Moment bounds for a ligand-bridged chain of ions of spin 1/2, 3/2 and 1/2, with a hole

The cluster has seven orbitals and eight electrons, with model parameters in eV:
- ions A and C: orbital d₁ at ε = 1; U = 3
- ligands L and M: orbital p at ε = 0; no interaction
- ion B: orbitals d₁, d₂ and d₃ at ε = −3; U = 3, J = 0.5
Each atom has Σ εᵢnᵢ + U Σ nᵢ↑nᵢ↓, plus Kanamori's (U − 5J/2)nᵢnⱼ − 2J Sᵢ·Sⱼ + J(c†ᵢ↑c†ᵢ↓cⱼ↓cⱼ↑ + h.c.) for each pair of its orbitals. The hopping −t Σσ (c†ᵢσ cⱼσ + h.c.) has t = 0.8 for A(d₁)–L(p), B(d₁)–L(p), B(d₁)–M(p) and C(d₁)–M(p).

E(S) is this finite model's lowest energy with total spin S, measured from −3.5 eV, the rounded minimum without hopping. Do high-degree operators on single atoms or bilinears between atoms give the better lower bound?

Bounds are rounded outwards (lower ones down, upper ones up). Gaps and percentages come from the printed numbers, and those marked ≤ are rounded up.

Writing n(s) for n electrons with spin s, the interacting atoms have these lowest energies at and near their fillings:
- A and C: 0(0) at 0; 1(1/2) at 1; 2(0) at 5
- B: 2(0) at −3.5; 2(1) at −4.5; 3(1/2) at −3; 3(3/2) at −4.5; 4(0) at 0.5; 4(1) at −0.5

Without hopping, a lowest state has 0(0) on A, 2(0) on L, 3(3/2) on B, 2(0) on M and 1(1/2) on C, at −4.5 + 1. With it, numerical eigenvectors give E(0) ≤ −0.9555, E(1) ≤ −1.4557, E(2) ≤ −1.4459 and E(3) ≤ 0.5669. For certified lower bounds we minimize ⟨H⟩ over symmetric moments that make ⟨X†Y⟩ positive semidefinite for X and Y in one list for the whole cluster, in a state annihilated by Σnᵢ − 8, by the total Sᶻ − S and S⁺, and by operators that lead to an impossible sector. The list always has 1, c, c† and the bilinears within each atom.

One route adds the bilinears between atoms, which gives the D, Q and G conditions. The other makes each interacting atom's density matrix positive, and adds the spin-½ parts of its cubic operators c†cc and quintic ones c†c†ccc, with adjoints, in which just one orbital, a hopping one, appears an odd number of times. For example, with B's orbitals numbered in order, the commutator of c₁↑ with that atom's energy is −3c₁↑ + 3n₁↓c₁↑ + 1.5n₂↑c₁↑ + 2n₂↓c₁↑ − 0.5S⁻₂c₁↓ + 0.5c†₁↓c₂↓c₂↑ + 1.5n₃↑c₁↑ + 2n₃↓c₁↑ − 0.5S⁻₃c₁↓ + 0.5c†₁↓c₃↓c₃↑. Spin dressing adds Sᶻc↑ + S⁻c↓, with an ion's spin and another atom's hopping electron.

constraints | moments for each S | seconds | E(0) ≥ | E(1) ≥ | E(2) ≥ | gap/|E(1)|
atomic density matrices | 63, 119, 119 | 0.3 | −2.817 | −2.632 | −2.137 | 81%
those + cubic | 80, 153, 153 | 0.5 | −1.787 | −1.761 | −1.4924 | 21%
those + cubic + quintic | 110, 213, 213 | 1 | −1.786 | −1.757 | −1.4921 | 21%
DQG | 138, 319, 319 | 0.9 | −0.9811 | −1.4679 | −1.4460 | 0.84%
DQG + atomic density matrices | 157, 357, 357 | 1.4 | −0.9761 | −1.4673 | −1.4460 | 0.80%
both routes | 192, 427, 427 | 2.8 | −0.9641 | −1.4657 | −1.4460 | 0.69%
both + spin dressing | 304, 673, 673 | 6.0 | −0.9596 | −1.4622 | −1.4460 | 0.45%

For the triplet, which hopping takes down to −1.46 eV, the atomic route leaves 25 times the gap that DQG does. The trial states put the quintet 9.8 meV above the triplet, and the table proves at least 9.7 meV. These are some uncertified optimal moments for S = 1, each rounded on its own, where a hop is Σσ (c†c + h.c.).

mean of | first row | with cubic | DQG | last row | trial state, symmetrized
electrons in A(d₁) | 1.000 | 0.848 | 0.799 | 0.797 | 0.793
electrons in L(p) | 1.500 | 1.696 | 1.724 | 1.725 | 1.728
electrons in B(d₁) | 1.000 | 0.912 | 0.954 | 0.957 | 0.959
electrons in B(d₂) | 1.000 | 1.000 | 1.000 | 1.000 | 1.000
spin squared on A | 0.750 | 0.598 | 0.555 | 0.553 | 0.549
spin squared on B | 3.619 | 3.388 | 3.365 | 3.363 | 3.368
hop A(d₁)–L(p) | 1.259 | 0.989 | 0.908 | 0.913 | 0.914
hop L(p)–B(d₁) | 1.052 | 0.757 | 0.684 | 0.681 | 0.675
spin product of A and B | −0.639 | −0.575 | −0.394 | −0.395 | −0.396

Scaling every hopping changes the comparison as follows, leaving out rows with a trial energy above −0.005 eV.

S | factor | E(S) ≤ | with cubic | gap | DQG | gap
0 | 2 | −3.7785 | −4.942 | 31% | −3.8040 | 0.67%
0 | 4 | −11.2440 | −12.556 | 12% | −11.2606 | 0.15%
1 | 0.25 | −0.10751 | −0.1402 | 30% | −0.10790 | 0.36%
1 | 0.5 | −0.4094 | −0.533 | 30% | −0.4136 | 1.0%
1 | 2 | −4.5398 | −4.919 | 8.4% | −4.5504 | 0.23%
1 | 4 | −12.2909 | −12.533 | 2.0% | −12.2957 | 0.039%
2 | 0.25 | −0.10771 | −0.1090 | 1.2% | −0.10772 | ≤0.01%
2 | 0.5 | −0.41163 | −0.4228 | 2.7% | −0.41164 | ≤0.01%
2 | 2 | −4.26619 | −4.3322 | 1.5% | −4.26620 | ≤0.01%
2 | 4 | −10.79537 | −10.8437 | 0.45% | −10.79538 | ≤0.01%